Casimir bounds for a Heisenberg magnet on an infinite decorated chain of three sites per cell

Site i has spin sᵢ and spin vector Sᵢ (ħ = 1). H is the sum of h over all shifts of the site numbers by multiples of 3. Enclose the ground-state energy per cell, e₀, for
  (a) h = S₁·S₂ + S₁·S₄ + S₂·S₃ + S₃·S₄ + S₃·S₆, with spin 1/2 on sites 1 and 2; 5/2 on site 3
  (b) h = S₁·S₂ + S₁·S₄ + S₂·S₃ + S₃·S₄ + S₃·S₆, with spin 5/2 on sites 1 and 2; 1/2 on site 3
  (c) h = S₁·S₂ + S₁·S₄ + 2S₂·S₃ + 2S₃·S₄ + 2S₃·S₆, with all spins 3/2
  (d) h = S₁·S₂ + 2S₁·S₄ + 2S₂·S₃ + S₃·S₄ + S₃·S₆, with spin 1/2 on sites 1 and 3; 3/2 on site 2

Bounds are rounded outwards (lower ones down, upper ones up). Percentages come from the rounded numbers as printed.

(a) Giving each term its own lowest eigenvalue, e₀ ≥ −55/4. Larger blocks can do better, and the addition of angular momenta solves some of them. Translates of a term count as the same term.

If the spins of two groups of sites add up to p ≥ q, the scalar product of their spin vectors is at least −q(p + 1). Allowing stars (a site with some of its neighbours), write h as the sum of the left sides in
  (1/2)S₄·(S₁ + S₃ + S₅ + S₇) ≥ −(1/2)·(1/2)·5 = −5/4
  (1/2)S₂·(S₁ + S₃) ≥ −(1/2)·(1/2)·4 = −1
  (1/2)S₆·(S₃ + S₅ + S₇ + S₉) ≥ −(1/2)·(5/2)·7 = −35/4
The shared terms add up: (1/2)·2 = 1 for S₁·S₄, S₃·S₆; 1/2 + 1/2 = 1 for S₃·S₄, S₁·S₂, S₂·S₃. So e₀ ≥ −11. Allowing bipartite blocks (two groups with every bond between them) gains nothing.

For an upper bound, take the state, repeated every six sites, with
  S₁ᶻ = S₅ᶻ = −1/2, S₂ᶻ = S₄ᶻ = 1/2, S₃ᶻ = −5/2, S₆ᶻ = 5/2
A bond between separate factors of the state gives ⟨Sᵢᶻ⟩⟨Sⱼᶻ⟩. Two cells give e₀ ≤ [(−1/2)·(1/2) + (−1/2)·(1/2) + (1/2)·(−5/2) + (−5/2)·(1/2) + (−5/2)·(5/2) + (1/2)·(−1/2) + (1/2)·(−1/2) + (−1/2)·(5/2) + (5/2)·(−1/2) + (5/2)·(−5/2)]/2 = −37/4 = −9.25.

Hence −11 ≤ e₀ ≤ −9.25, a gap of 19% of the trial energy's depth below the spectrum's mean (at 0). A ring of 9 sites, which the trial state does not fit, gives −7.515 (uncertified).

(b) Term by term, e₀ ≥ −87/4.

Allowing stars, write h as the sum of the left sides in
  (1/2)S₄·(S₁ + S₃ + S₅ + S₇) ≥ −(1/2)·(5/2)·9 = −45/4
  (1/2)S₂·(S₁ + S₃) ≥ −(1/2)·(5/2)·4 = −5
  (1/2)S₆·(S₃ + S₅ + S₇ + S₉) ≥ −(1/2)·(1/2)·7 = −7/4
Here (1/2)·2 = 1 for S₁·S₄, S₃·S₆; 1/2 + 1/2 = 1 for S₃·S₄, S₁·S₂, S₂·S₃. So e₀ ≥ −18. Allowing bipartite blocks gains nothing.

For an upper bound, take the state, repeated every six sites, with
  S₁ᶻ = S₅ᶻ = −5/2, S₂ᶻ = S₄ᶻ = 5/2, S₃ᶻ = −1/2, S₆ᶻ = 1/2
Two cells give e₀ ≤ [(−5/2)·(5/2) + (−5/2)·(5/2) + (5/2)·(−1/2) + (−1/2)·(5/2) + (−1/2)·(1/2) + (5/2)·(−5/2) + (5/2)·(−5/2) + (−5/2)·(1/2) + (1/2)·(−5/2) + (1/2)·(−1/2)]/2 = −61/4 = −15.25.

Hence −18 ≤ e₀ ≤ −15.25, a gap of 18% of the trial energy's depth below the spectrum's mean (at 0).

(c) Term by term, e₀ ≥ −30.

Allowing stars, write h as the sum of the left sides in
  (1/2)S₄·(S₁ + S₃ + S₅ + S₇) ≥ −(1/2)·(3/2)·7 = −21/4
  (1/2)S₂·(S₁ + S₃) ≥ −(1/2)·(3/2)·4 = −3
  (1/2)S₃·(S₂ + S₄) ≥ −3
  S₆·(S₃ + S₅ + S₇ + S₉) ≥ −(3/2)·7 = −21/2
Here (1/2)·2 = 1 for S₁·S₄; 1/2 + 1/2 + 1 = 2 for S₃·S₄, S₂·S₃; 1/2 + 1/2 = 1 for S₁·S₂; 1·2 = 2 for S₃·S₆. So e₀ ≥ −87/4 = −21.75. Allowing bipartite blocks gains nothing.

For an upper bound, take the state, repeated every six sites, with
  S₁ᶻ = S₃ᶻ = S₅ᶻ = 3/2, S₂ᶻ = S₄ᶻ = S₆ᶻ = −3/2
Two cells give e₀ ≤ [(3/2)·(−3/2) + (3/2)·(−3/2) + 2·(−3/2)·(3/2) + 2·(3/2)·(−3/2) + 2·(3/2)·(−3/2) + (−3/2)·(3/2) + (−3/2)·(3/2) + 2·(3/2)·(−3/2) + 2·(−3/2)·(3/2) + 2·(−3/2)·(3/2)]/2 = −18.

Hence −21.75 ≤ e₀ ≤ −18, a gap of 21% of the trial energy's depth below the spectrum's mean (at 0).

(d) Term by term, e₀ ≥ −27/4.

Allowing stars, write h as the sum of the left sides in
  (3/2)S₂·S₃ ≥ −(3/2)·(1/2)·(5/2) = −15/8
  (1/2)S₄·(S₁ + S₅ + S₇) ≥ −(1/2)·(1/2)·(7/2) = −7/8
  (1/2)S₄·(S₁ + S₃ + S₅ + S₇) ≥ −(1/2)·(1/2)·4 = −1
  (1/2)S₆·(S₃ + S₅ + S₇ + S₉) ≥ −1
Here 3/2 + 1/2 = 2 for S₂·S₃; (1/2)·2 + (1/2)·2 = 2 for S₁·S₄; 1/2 + 1/2 = 1 for S₁·S₂, S₃·S₄; (1/2)·2 = 1 for S₃·S₆. So e₀ ≥ −19/4 = −4.75. Allowing bipartite blocks gains nothing.

For an upper bound, take the state, repeated every six sites, with
  S₃ and S₂ coupled to spin 1 down, with scalar product −5/4 and ⟨S₂ᶻ⟩ = −5/4, ⟨S₃ᶻ⟩ = 1/4
  S₅ + S₇ (spin 2) and S₄ + S₆ (spin 1) coupled to spin 1 up, with scalar product −3 and ⟨S₄ᶻ⟩ = ⟨S₆ᶻ⟩ = −1/4, ⟨S₅ᶻ⟩ = 9/8, ⟨S₇ᶻ⟩ = 3/8
In a group of sites at its largest spin p, Sᵢ acts as sᵢ/p times the group's spin, and an inner bond gives sᵢsⱼ. The moments follow from a rule: if spins p and q are coupled to total spin S with Sᶻ = S, the first has the mean z component [S(S+1) + p(p+1) − q(q+1)]/(2S + 2). Two cells give e₀ ≤ [(3/8)·(−5/4) + 2·(3/8)·(−1/4) + 2·(−5/4) + (1/4)·(−1/4) + (1/4)·(−1/4) − 9/8 + 2·(−3/8) + 2·(−9/8) − 3/8 + (−1/4)·(1/4)]/2 = −251/64 ≤ −3.9218.

Hence −4.75 ≤ e₀ ≤ −3.9218, a gap of 21% of the trial energy's depth below the spectrum's mean (at 0). A ring of 9 sites gives −4.159 (uncertified).